Ground-state bootstrap of a Kerr oscillator and one linear mode with one- and two-photon driving

Bosonic modes a and b have, with no cut-off on the number of quanta,
  H = a†²a² − 2a†a + 0.5(a†² + a²) + 4b†b − (b† + b) − 0.25(a†b + b†a).
Bound its lowest eigenvalue E₀ on both sides.

Bounds, including derived ones, are rounded outwards (lower ones down, upper ones up). Widths and growth factors come from the printed numbers, and keep two significant digits.

Means are taken in a ground state, averaged over complex conjugation, so they are real. The equations of motion are
  [a, H] = 2a†a² + a† − 2a − 0.25b
  [b, H] = −0.25a + 4b − 1
Stationarity, ⟨[O, H]⟩ = 0, gives
  O = a: 2⟨a†a²⟩ − ⟨a⟩ − 0.25⟨b⟩ = 0
  O = b: −0.25⟨a⟩ + 4⟨b⟩ − 1 = 0
  O = a²: 4⟨a†a³⟩ − 2⟨a²⟩ + 2⟨a†a⟩ − 0.5⟨ab⟩ + 1 = 0
  O = a†b: −2⟨a†b†a²⟩ − 0.25⟨a†a⟩ − ⟨ab⟩ + 6⟨b†a⟩ + 0.25⟨b†b⟩ − ⟨a⟩ = 0
  O = ab: 2⟨a†a²b⟩ − 0.25⟨a²⟩ + 2⟨ab⟩ + ⟨b†a⟩ − 0.25⟨b²⟩ − ⟨a⟩ = 0
No operator lowers the ground energy, so ⟨O†[H, O]⟩ ≥ 0:
  O = a: −2⟨a†²a²⟩ − ⟨a²⟩ + 2⟨a†a⟩ + 0.25⟨b†a⟩ ≥ 0
  O = a†: 2⟨a†²a²⟩ + ⟨a²⟩ + 2⟨a†a⟩ − 0.25⟨b†a⟩ − 2 ≥ 0
  O = b: 0.25⟨b†a⟩ − 4⟨b†b⟩ + ⟨b⟩ ≥ 0
  O = b†: −0.25⟨b†a⟩ + 4⟨b†b⟩ − ⟨b⟩ + 4 ≥ 0
  O = a†a: −2⟨a²⟩ + 0.25⟨b†a⟩ ≥ 0
  O = a†b: 2⟨a†²b†a²b⟩ + 0.25⟨a†b†a²⟩ + ⟨b†a²b⟩ − 2⟨a†b†ab⟩ − 0.25⟨b†²ab⟩ + ⟨a†ab⟩ + 0.25⟨b†a⟩ − 6⟨b†b⟩ + ⟨b⟩ ≥ 0

For a short certificate, H equals −3.8 + v†Gv, where the positive pivots of G's Gaussian elimination show that it is a sum of squares:
  v = (a², b, a†a, a, 1), G = [0.344, 0, 0, −0.0178, 0.5; 0, 4, 0, −0.25, −1; 0, 0, 0.656, 0.0178, −1.34; −0.0178, −0.25, 0.0178, 0.024, 0; 0.5, −1, −1.34, 0, 3.8], pivots ≈ 0.34, 4.0, 0.66, 0.0070, 0.086
So E₀ ≥ −3.8.

By themselves, squares O†O with O above weight 2 add nothing, since their leading terms can't cancel. They count in the rows that impose both ⟨O†O⟩ ≥ 0 and ⟨O†[H, O]⟩ ≥ 0. The weights are 1 for a and 2 for b. The table has the least and greatest ⟨H⟩ that the constraints allow, for all O up to a weight, from exactly checked semidefinite duals. The width between them is relative to 0.441, the best upper bound's gain over the best coherent state, whose energy is about −2.525.

constraints | free moments | lower | upper | width | seconds
squares only | 16 | −3.231 | none | — | 0.02
both, weight 2 | 14 | −3.231 | −1.015 | 5.0 | 0.07
both, weight 3 | 33 | −3.000 | −2.760 | 0.54 | 0.2
both, weight 4 | 60 | −2.966193042 | −2.9611 | 0.012 | 0.8
both, weight 5 | 102 | −2.966193037 | −2.966193036 | 2.3×10⁻⁹ | 6

A trial state with 30 oscillator states a mode gives E₀ ≤ −2.966193036. With constraints left out at weight 4, each bound's distance from the opposite end of the best interval, [−2.966193037, −2.966193036], grows by the factor in brackets:

restriction | lower | upper
O above weight 2 only annihilates | −3.059 (×1.5×10⁷) | −2.432 (×100)
O above weight 2 has at most one creation operator | −2.966208 (×2500) | −2.944 (×4.4)
no O above weight 2 mixes modes | −2.96667 (×79000) | −2.903 (×12)
⟨O†[H, O]⟩ ≥ 0 only to weight 3, stationarity kept | −2.966206 (×2200) | −2.908 (×11)
⟨O†O⟩ only to weight 3 | −2.9730 (×1.1×10⁶) | −2.930 (×7.1)

With ⟨H⟩ at most the trial state's energy, the constraints bound other means, beside uncertified values.

mean of | certified at weight 4 | an optimum with squares only
a†a | [1.80584, 1.80585] | 1.80
b†b | [0.07581, 0.07582] | 0.071
a†²a² | [2.12903, 2.12904] | 1.85
a† + a | [0.43891, 0.43892] | 0.10
a†² + a² | [−2.35672, −2.35671] | −2.41
a†b + b†a | [0.32406, 0.32407] | 0.25
a†b† + ab | [−0.04920, −0.04919] | −0.12
a†b†ab | [0.12533, 0.12534] | not fixed

The best coherent state, rounded to a = 1.2i and b = 0.3 + 0.1i, gives E₀ ≤ −2.506. On the Fock states |1, 0⟩, |1, 1⟩, |2, 0⟩, |3, 0⟩, |4, 0⟩,
  H = [−2, −1, 0, 0.5√6, 0; −1, 2, −0.25√2, 0, 0; 0, −0.25√2, −2, 0, √3; 0.5√6, 0, 0, 0, 0; 0, 0, √3, 0, 4],
and the vector (1, 0.23, 0.25, −0.44, −0.06) gives E₀ ≤ −2.76. The ratio ⟨a†²a²⟩/⟨a†a⟩² is in [0.6528, 0.6529], so the number distribution is narrower than Poisson's. The covariance of a†a and b†b is negative, in [−0.01159, −0.01156].